Extinction rate of branching run-and-tumble particles

Each site of an infinite chain is empty (0) or holds a particle (moving right, R, or left, L). Strings of adjacent sites change as follows:
R → 0 and L → 0 at rate 1 each
R0 → 0R and 0L → L0 at rate 0.5 each
R → L and L → R at rate 0.75 each
R0 → RR and 0L → LL at rate 0.5 each
RL → 00 at rate 1.5
RL → LR at rate 0.25
Bound the gap α above the empty state: the supremum of the rates at which the mean particle number decays exponentially from every finite start.

Bounds are rounded outwards (lower ones down, upper ones up). Percentages come from the printed bounds.

Let [w] count the occurrences of a pattern w, with * for any site, and let a prime denote the expected rate of change. Empty sites can be eliminated, as in [R0] = [R] − [RL] − [RR]. Then
[L]′ = −1.25[L] + 0.75[R] − 0.5[LL] − 2[RL]
[R]′ = 0.75[L] − 1.25[R] − 2[RL] − 0.5[RR]
[LL]′ = 0.5[L] − 4.5[LL] + 0.75[LR] + 0.25[RL] + [L*L] − 0.5[LLL] − 0.75[LRL] − 1.25[RLL]
[LR]′ = 0.75[LL] − 4.5[LR] + 0.25[RL] + 0.75[RR] + 0.5[LLR] − 1.25[LRL] + 0.5[LRR] − 1.25[RLR]
[RL]′ = 0.75[LL] − 5.25[RL] + 0.75[RR] + 2[R*L] − 1.75[RLL] − 1.75[RRL]
[RR]′ = 0.5[R] + 0.75[LR] + 0.25[RL] − 4.5[RR] + [R*R] − 0.75[RLR] − 1.25[RRL] − 0.5[RRR]

Lower bounds. These equations need not close. It is enough to find a combination F, at least a multiple of the particle number, with F′ ≤ −γF in every finite configuration; then α ≥ γ.
- F = [L] + [R] has F′ = −0.5[L] − 0.5[R] − 0.5[LL] − 4[RL] − 0.5[RR]. On the configurations R, L, RR, RL, LR, LL, −F′/F is 0.50, 0.50, 0.75, 2.50, 0.50, 0.75. In general −F′ − 0.5F = 0.5[RR] + 4[RL] + 0.5[LL] ≥ 0, so α ≥ 0.5.
- F = 10[L] + 10[R] − 3[LL] − [LR] − 8[RL] − 3[RR] = 4[R] + 7[L] + [0R] + 3[0L] + 5[R0] + 3[RR] has F′ = −6.5[L] − 6.5[R] + 1.75[LL] + 0.25[RL] + 1.75[RR] − 3[L*L] + 1.5[LLL] − 0.5[LLR] + 3.5[LRL] − 0.5[LRR] − 16[R*L] − 3[R*R] + 17.75[RLL] + 3.5[RLR] + 17.75[RRL] + 1.5[RRR]. On the configurations R, L, RR, RL, LR, LL, −F′/F is 0.65, 0.65, 0.66, 1.06, 0.68, 0.66. In general −F′ − 0.65F = 1.85[RL] + 0.65[LR] + 1.55[0RL] + 0.2[0LL] + 3[R0R] + 16[R0L] + 0.2[RR0] + 1.7[RRR] + 1.55[RL0] + 1.05[RLR] + 3[L0L] + 0.5[LRR] + 1.05[LRL] + 0.5[LLR] + 1.7[LLL] ≥ 0, so α ≥ 0.65.

Upper bounds. Ending the process once its particles span more than 2 sites only speeds the decay. The shapes R, L, RR, RL, LR, LL then have the generator G = [[−2.25,0.75,0.5,0,0,0], [0.75,−2.25,0,0,0,0.5], [2,0,−4.5,0.75,0.75,0], [1,1,0.75,−5.25,0.25,0.75], [1,1,0.75,0,−5.5,0.75], [0,2,0,0.75,0.75,−4.5]]. The vector f = (12, 12, 11, 10, 9, 11) has −Gf = (12.5, 12.5, 11.25, 9.75, 9, 11.25) ≤ 1.05f, so α ≤ 1.05. Widths 1, 2, 3, 5, 7 with f optimized give 1.50, 1.04, 0.859, 0.743, 0.712 (the last in 2 s).

An F with F′ ≥ −γF likewise gives α ≤ γ. Linear programs over the patterns up to each length, verified in integers, give:
length | α ≥ | α ≤ | seconds
1 | 0.500 | 2.50 | 0.2
2 | 0.658 | 1.25 | 0.2
3 | 0.687 | 0.923 | 0.3
4 | 0.694 | 0.805 | 0.8
5 | 0.695 | 0.752 | 9

So 0.695 ≤ α ≤ 0.712, a width of 2.4% of the upper bound. Counts of single sites reach 70% of the upper bound.